Weighted clusters for the spin-1/2 Heisenberg model on the pendant-spin face-centred cubic lattice, J = (1, 1)

Spins 1/2 sit on the infinite face-centred cubic lattice with one extra site hanging from every site. Its 3D cell has two sites (A, B), and A(1,0,0) is A shifted by (1,0,0) cells. Each cell's seven bonds form two symmetry classes:
class 1, J₁ = 1: A–A(1,0,0), A–A(0,1,0), A–A(0,0,1), A–A(1,−1,0), A–A(1,0,1), A–A(0,1,1) (making a connected net)
class 2, J₂ = 1: A–B (to the pendant sites, making dimers)
H = Σ J Sᵢ·Sⱼ counts each bond once, with ħ = 1. Bound the ground-state energy per site, e.

Bounds are rounded outwards (lower ones down, upper ones up), and a tiny safety margin can shift even round values. Gaps and percentages come from the printed numbers.

Let c₁, c₂ be the means of ⟨S·S⟩ over each class. Then e = 3c₁ + 0.5 c₂. Adding angular momenta shows 2c₁ + c₂ ≥ −5/4 on a three-arm star (A, B, A(1,0,0), A(−1,0,0)) and 12c₁ + c₂ ≥ −15/4 on a 13-arm star. Multiplying by 0.3 and 0.2 and summing gives e ≥ −1.1250.

Any state bounds e from above. These repeat a unit along the given cell vectors, perhaps with commuting or disjoint gates on top, so that interval arithmetic can evaluate them on the infinite lattice.
optimized unit | repeated by | e ≤
four unentangled spins | (1,0,0) (1,−1,1) (0,1,1) | −0.375 + 10⁻⁶
four spins with 14 commuting gates exp(−iθSᶻSᶻ), one a bond, in local axes | (1,0,0) (1,−1,1) (0,1,1) | −0.5035
one 16-site cluster | (2,0,2) (1,−1,−1) (0,2,0) | −0.4769
one 16-site cluster joined by two 4-site gates | (2,0,0) (1,0,2) (1,−2,0) | −0.4944

For Anderson's cluster bound, spread one cell's total couplings, 6 for c₁ and 1 for c₂, over the matching terms in a cluster, to make an operator W. Averaged over its symmetry copies, ⟨W⟩ = 2e in the ground state, so e ≥ λ/2 for its lowest eigenvalue λ. The weights can be tuned, and other terms added with weights that cancel over equivalent places, since neither changes that average. These are six of 45 clusters tried with tuned weights, each the best trade-off of bound and simplicity in its size range, except III, picked as a weaker contrast:
I, a class-1 tetrahedron with one of its 28 neighbours: A, A(1,0,0), A(0,1,0), A(0,0,−1), B(1,0,0)
II, a class-1 triangle with one of its 25 neighbours and four further sites: A, A(1,0,0), A(0,0,−1), A(0,1,0), B(0,1,0), A(0,2,0), A(−1,2,0), A(0,2,1)
III, a class-1 tetrahedron with four of its 28 neighbours: A, A(1,0,0), A(0,1,0), A(0,0,−1), B, B(1,0,0), B(0,1,0), B(0,0,−1)
IV, a class-1 tetrahedron with seven of its 28 neighbours: A, A(1,0,0), A(0,1,0), A(0,0,−1), B(1,0,0), A(1,1,0), A(1,−1,0), A(1,0,1), A(1,0,−1), A(1,1,1), A(1,−1,−1)
V, A with twelve of its 13 neighbours: A, A(−1,0,0), A(0,1,1), A(0,−1,−1), A(0,−1,0), A(0,0,1), A(−1,1,0), A(−1,0,−1), A(0,1,0), A(0,0,−1), A(1,−1,0), A(1,0,1), B
VI, A with its 13 neighbours: A, B, A(1,0,0), A(−1,0,0), A(0,1,0), A(0,−1,0), A(0,0,1), A(0,0,−1), A(1,−1,0), A(−1,1,0), A(1,0,1), A(−1,0,−1), A(0,1,1), A(0,−1,−1)

The table has certified lower bounds on e, with the number of free weights in brackets. The gap is from a row's best bound to the best trial state's energy, relative to that energy's magnitude, 0.5035.
cluster | sites | bonds by class | equal weights | tuned weights | added pair terms | added four-site terms | gap | seconds
I | 5 | 6+1 | −0.8751 | −0.8322 (1) | none free | none free | 65% | <0.1
II | 8 | 12+1 | −0.8202 | −0.7114 (1) | none free | none free | 41% | 0.2
III | 8 | 6+4 | −0.8322 | none free | none free | none free | 65% | 0.1
IV | 11 | 24+1 | −0.8896 | −0.6592 (5) | −0.6585 (7) | −0.6393 (103) | 27% | 16
V | 13 | 31+1 | −0.8596 | −0.6427 (9) | −0.6416 (21) | not run | 27% | 2
VI | 14 | 36+1 | −0.8288 | −0.6335 (1) | none free | not run | 26% | 1
On VI, tuned weights close 60% of the gap from −0.8288 and added pair terms none.

Number the sites of VI from 1 to 14. Each row's terms share its weight evenly.
for | terms | equal weight | mean in a ground state of that W | tuned weight
c₁ | 1–3, 1–4, 1–5, 1–6, 1–7, 1–8, 1–9, 1–10, 1–11, 1–12, 1–13, 1–14 | 2 | 0.000 | 4.13
c₁ | 3–5, 3–8, 3–9, 3–11, 4–6, 4–7, 4–10, 4–12, 5–8, 5–10, 5–13, 6–7, 6–9, 6–14, 7–11, 7–13, 8–12, 8–14, 9–11, 9–14, 10–12, 10–13, 11–13, 12–14 | 4 | −0.227 | 1.87
c₂ | 1–2 | 1 | −0.750 | 1
Equal weights let c₁ be −0.227 on 3–5 but 0.000 on the equivalent 1–3. Tuning gives these two terms the weights 0.078 and 0.34, and both means become −0.120 in a mixture of the tuned W's lowest states. For total Sᶻ = 0, 1, 2, 3, 4, W's lowest levels are −1.2672, −1.2672, −1.2672, −1.2668, −1.2099, and no other sector goes below the least of them. With these rounded weights, interval Cholesky factorization proves W ≥ −1.2673, so e ≥ −0.6337. The table's −0.6335 comes from a separate certificate, with the weights tuned to seven decimals.

The best lower bound is the table's entry for VI with tuned weights, whose certificate isn't printed. So −0.6335 ≤ e ≤ −0.5035, which is 0.1285 to 0.2585 below the unentangled state's −0.375.
uncertified mean | optimum of cluster VI | best trial state | difference × coefficient in e
c₁ | −0.1204 | −0.0950 | 0.0762
c₂ | −0.5447 | −0.4373 | 0.0537
The last column adds up to 0.1299, which differs from cluster VI's gap of 0.1300 owing to rounding.

Retuning cluster V, without added terms, at other values of J₂ gives these bounds, beside its uncertified means:
J₂ | e ≥ | c₁ | c₂
0.25 | −0.4812 | −0.15 | −0.29
0.5 | −0.5246 | −0.14 | −0.40
0.75 | −0.5794 | −0.13 | −0.48
1.25 | −0.7119 | −0.12 | −0.57
1.5 | −0.7854 | −0.11 | −0.60
2 | −0.9407 | −0.10 | −0.64
Used as a trial state at another J₂, the original ground state has energy e + (0.5 c₂)(J₂ − 1), which can't be below that row's bound. Since e ≤ −0.5035, J₂ = 0.25 gives c₂ ≤ (−0.4812 + 0.5035)/(−0.375) ≤ −0.059.